A Delsarte–Yudin test of an eigenspace embedding of the affine polar graph VO⁻(4, 5) as a ground state of 1/r² on S¹⁰³

N = 625 classical particles lie on the unit sphere in ℝ¹⁰⁴, and r is the chord between two. The energy E sums 1/r² over all 195000 pairs, and E₀ is its minimum. The candidate is the vertices of the affine polar graph VO⁻(4, 5), which is distance-regular with intersection array {104, 100; 1, 20}, projected on the eigenspace −21 of its adjacency matrix and normalized.

Bounds are rounded outwards (lower ones down, upper ones up). Unlike other decimals, differences from a bound (also as percentages) use its printed value.

A vertex has 104, 520 others at graph distances 1, 2. The eigenvalue equation for the inner products t_i at distance i reads 104t₁ = −21, 1 + 3t₁ + 100t₂ = −21t₁, so they are −21/104, 1/26. Their squares sum to 625/104 over all vertices, which confirms the dimension 625/(625/104) = 104.

With t = x·y = 1 − r²/2, a pair has f(t) = 1/(2 − 2t). The zonal polynomials of S¹⁰³ are P₁ = t, P₂ = (104t² − 1)/103, P₃ = (106t³ − 3t)/103, P₄ = (3816t⁴ − 212t² + 1)/3605, … Decimals are calculated from unrounded values, and then rounded.
t | partners n | f | P₂ | P₃ | P₄
−21/104 | 104 | 52/125 | 337/10712 | −0.0025915 | −0.00036062
1/26 | 520 | 13/25 | −11/1339 | −961/905164 | 7937/41184962
So E/N = ½ Σ n f = 19604/125. The candidate's structure factors S_k = 1 + Σ n P_k are S₁ = 0, S₂ = 0, S₃ = 99375/557024, S₄ = 1.0627, so it's a 2-design. Any configuration's S_k are sums of squares, and for h = Σ c_k P_k,
2E/N = 625c₀ − h(1) + Σ n (f − h) + Σ_(k≥1) c_k S_k.
A bound needs h ≤ f and c₁, c₂, … ≥ 0.

Interpolating f at its own −21/104, −21/104, 1/26, 1/26 gives Newton coefficients 52/125, 5408/15625, 140608/390625, 0.37435474, and h = 0.50475377 + 0.51152284 P₁ + 0.4919636 P₂ + 0.36375979 P₃. It proves E₀/N ≥ 156.7995, and misses the candidate by (c₃S₃)/2 ≈ 0.033.

In an ideal 3-design, the 624 partners would have Σt = −1, Σt² = 521/104, Σt³ = −1. Gauss quadrature puts them at the roots of 54080t² + 10712t − 417, that is at −0.2314, 0.0333, with weights 82.32, 541.68. Let h touch f nearby. The divided differences of f at −3/13, −3/13, 1/30, 1/30 are
order 0: 13/32, 13/32, 15/29, 15/29
order 1: 169/512, 195/464, 450/841
order 2: 2535/7424, 2925/6728
order 3: 38025/107648
Newton's products expand as
t + 3/13 = 3/13 + P₁
(t + 3/13)² = 85/1352 + (6/13) P₁ + (103/104) P₂
(t + 3/13)²(t − 1/30) = 19/8112 + (5927/89570) P₁ + (17201/40560) P₂ + (103/106) P₃
So h = 217327/430592 + 0.51104925 P₁ + (26265/53824) P₂ + 0.34323741 P₃. The slack f − h = (38025/107648)(t + 3/13)²(t − 1/30)²/(1 − t) is nonnegative on [−1, 1). Hence E₀/N ≥ (625c₀ − h(1))/2 = (625 × 217327/430592 − 857/464)/2, and
156.8004 ≤ E₀/N ≤ 156.8320.

These bounds differ by 0.0316, which is 4.4% of the 0.713 saved over random positions. Of the slack, 2.2% comes from t = −21/104, 0.6% from t = 1/26 and 97.2% from S₃.

Lower degrees give 155.7 (degree 1, contacts at −0.002) and 156.37 (degree 2, contacts at −1, 0.006).